A moment bootstrap for the attractive Hubbard model on the square bilayer at n = 1

Spin-½ electrons move on an infinite two-dimensional lattice with sites A and B in each cell. Each cell's bonds, with the far end's cell offset in brackets, are of two types:
  α: A–A(1,0), B–B(1,0), A–A(0,1), B–B(0,1), with t = 1
  β (between the layers): A–B, with t = 2
Each site has five bonds.

  H = −Σ_bonds t T_ij + Σ_sites (U/2) q_i²,

with T_ij = Σ_σ (c†_iσ c_jσ + h.c.) and q_i = n_i − 1. Here U = −4. There is n = 1 electron per site, and e is the ground-state energy per site. Which families of operators raise the lower bound on e most?

Bounds on e are rounded outwards (lower ones down, upper ones up). Gaps and percentages come from the rounded bounds.

For any operators O_a, the matrix ⟨O_a† O_b⟩ is positive semidefinite. The expectation values (moments) of a ground state averaged over the symmetries of H, particle–hole included, obey this. So the least energy of all symmetric moments that do, and that have the given density, is a lower bound, which a sum of squares certifies. Sites are named by position, so B10 is site B of cell (1,0). The equation of motion
  [c↑(A11), H] = −[c↑(A01) + c↑(A10) + c↑(A12) + c↑(A21)] − 4(n↓(A11) − ½) c↑(A11) − 2 c↑(B11)
suggests which O to try.

Positive density matrices on single bonds, kept throughout, give e ≥ −7.0828. At that optimum the amplitudes g = ⟨c†_i↑ c_j↑⟩ around a site have Σg² = 5 × 0.4932² ≈ 1.216, above Pauli's limit ⟨n↑⟩(1 − ⟨n↑⟩) = 0.500 × 0.500 ≈ 0.250. Operators are taken from windows: those of radius 0 to 2, counted in bonds, around the sites A00 B00 A01 hold 3, 13 and 31 sites. Taking as O every c_i and c†_i in the largest window gives −4.2806. That optimum has Σg² = 4 × 0.175² + 0.256² ≈ 0.188. The site is empty, spin up, spin down or doubly occupied with probabilities 0.4647, 0.0353, 0.0353 and 0.4647, for which Cauchy–Schwarz allows 0.0353(√0.4647 + √0.4647)² ≈ 0.066, so no state has these moments. Adding b_iσ = (2n_i,−σ − 1)c_iσ gives −3.6897. With windows of radius 0, 1 and 2 this bound is −5.5826, −3.7360 and −3.6897.

Upper bounds come from trial states. Uncorrelated sites, filled at random so as to minimize just the on-site terms, have energy −2. A BCS state (on-site pair amplitudes up to 0.24) gives e ≤ −3.4025. Separate strips holding 4/5 of the bonds, in matrix-product states of bond dimension 120, give e ≤ −3.3772. A gap is the distance from a lower bound to −3.4025, relative to the energy −2 + 3.4025 = 1.4025 gained over the uncorrelated sites.

Each round now tries every remaining family and keeps the best. One-site operators fill the window of radius 2, and the others that of radius 1, which has 18 bonds. Here a pair i, j is a bond; a triple i, j, k is any three connected sites; l is two bonds from i; S is the spin. Adjoints and all spin components are included. The 4-site ρ is the density matrix of the sites A00 B00 A01 B01. A ground state also has ⟨[H, O]⟩ = 0, which is tried for number-conserving O of low degree whose equation needs no new moments. Trials above a size limit were skipped. Each entry is the rise of the rounded lower bound, in percent of the distance 0.2872 from −3.6897 to the upper bound, and 0 stands for anything under 0.05.
family | new moments at first | round 1 | round 2 | round 3 | round 4 | round 5 | round 6
{n_i, n_i², S_i, c†_i c_j} | 176 | 0 | 0 | 0 | 0 | 0 | 0
{c_i c_i, c_i c_j} | 67 | 0 | 0 | 0 | 0 | 0.1 | 0.1
q_i c_j | 91 | 5.9 | kept | kept | kept | kept | kept
S_i c_j | 122 | 5.7 | 4.8 | 2.4 | 4.1 | kept | kept
c†_i c_j c_j | 90 | 2.4 | 9.8 | kept | kept | kept | kept
S_i S_j | 62 | 0 | 0 | 0 | 0 | 0 | 0
q_i q_j c_k | 955 | 0 | 2.4 | 0.1 | not tried | not tried | not tried
c_i c_l | 134 | 0 | 0 | 0 | 0 | 0 | 0
S_i c_l | 318 | 5.2 | 5.2 | 3.7 | kept | kept | kept
4-site ρ | 160 | 0 | 0.7 | 0.3 | 0.4 | 0.6 | 0.7
⟨[H, O]⟩ = 0 | 0 | no equations | no equations | no equations | no equations | 1.1 | kept
Once q_i c_j is in, the gain from c†_i c_j c_j grows from 2.4% to 9.8%. Once q_i c_j is in, the gain from q_i q_j c_k grows from 0% to 2.4%. Most of what q_i q_j c_k offered in round 2 is also supplied by c†_i c_j c_j.

In the ladder each row adds to those above it. The last columns are some uncertified means at one optimum. Sums and limits use their unrounded values.
added | moments | largest matrix | seconds for this solve alone | lower bound | gap | q_i² | T_ij on α | T_ij on β | S_i·S_j on α | S_i·S_j on β | Σg² | its Cauchy–Schwarz limit
bonds only | 13 | 4 | <0.1 | −7.0828 | 262% | 0.582 | 1.973 | 1.973 | −0.313 | −0.313 | 1.216 | 0.243
c_i | 23 | 31 | <0.1 | −4.2806 | 63% | 0.929 | 0.698 | 1.025 | −0.036 | −0.053 | 0.188 | 0.066
b_i | 44 | 62 | <0.1 | −3.6897 | 20% | 0.725 | 0.563 | 1.115 | −0.078 | −0.132 | 0.157 | 0.200
q_i c_j | 135 | 98 | 0.1 | −3.6727 | 19% | 0.711 | 0.562 | 1.126 | −0.068 | −0.125 | 0.158 | 0.205
c†_i c_j c_j | 273 | 134 | 0.3 | −3.6445 | 17% | 0.686 | 0.571 | 1.132 | −0.062 | −0.115 | 0.162 | 0.216
S_i c_l | 768 | 196 | 2 | −3.6340 | 17% | 0.683 | 0.587 | 1.094 | −0.065 | −0.128 | 0.161 | 0.216
S_i c_j | 1096 | 232 | 4 | −3.6221 | 16% | 0.677 | 0.597 | 1.074 | −0.025 | −0.081 | 0.161 | 0.219
⟨[H, O]⟩ = 0 | 1096 | 232 | 4 | −3.6189 | 15% | 0.666 | 0.603 | 1.081 | −0.026 | −0.085 | 0.164 | 0.222
4-site ρ | 1222 | 232 | 4 | −3.6169 | 15% | 0.665 | 0.605 | 1.077 | −0.026 | −0.085 | 0.164 | 0.223
A spin with five neighbours has Σ_j S_i·S_j ≥ −1.75. In the row 'c_i', a site holds a spin with probability 0.071, which allows −0.124, yet the sum is −0.195. The later rows respect this to 0.01.

From the bound −3.6169 after round 6, leaving out c_i costs 0.3120; b_i costs 0.1300; c†_i c_j c_j costs 0.0267; q_i c_j costs 0.0211; S_i c_j costs 0.0153; S_i c_l costs 0.0113; ⟨[H, O]⟩ = 0 costs 0.0035; 4-site ρ costs 0.0020.

The gap 0.2144 of the best bound splits among the terms of H by the difference of their uncertified means:
term | coefficient per site | mean in the bound | in the best trial state | part of the gap
q_i² | −2 | 0.665 | 0.618 | 0.094
T_ij on α bonds | −2 | 0.605 | 0.502 | 0.206
T_ij on β bonds | −1 | 1.077 | 1.163 | −0.086

Result: −3.6169 ≤ e ≤ −3.4025, a gap of 15%.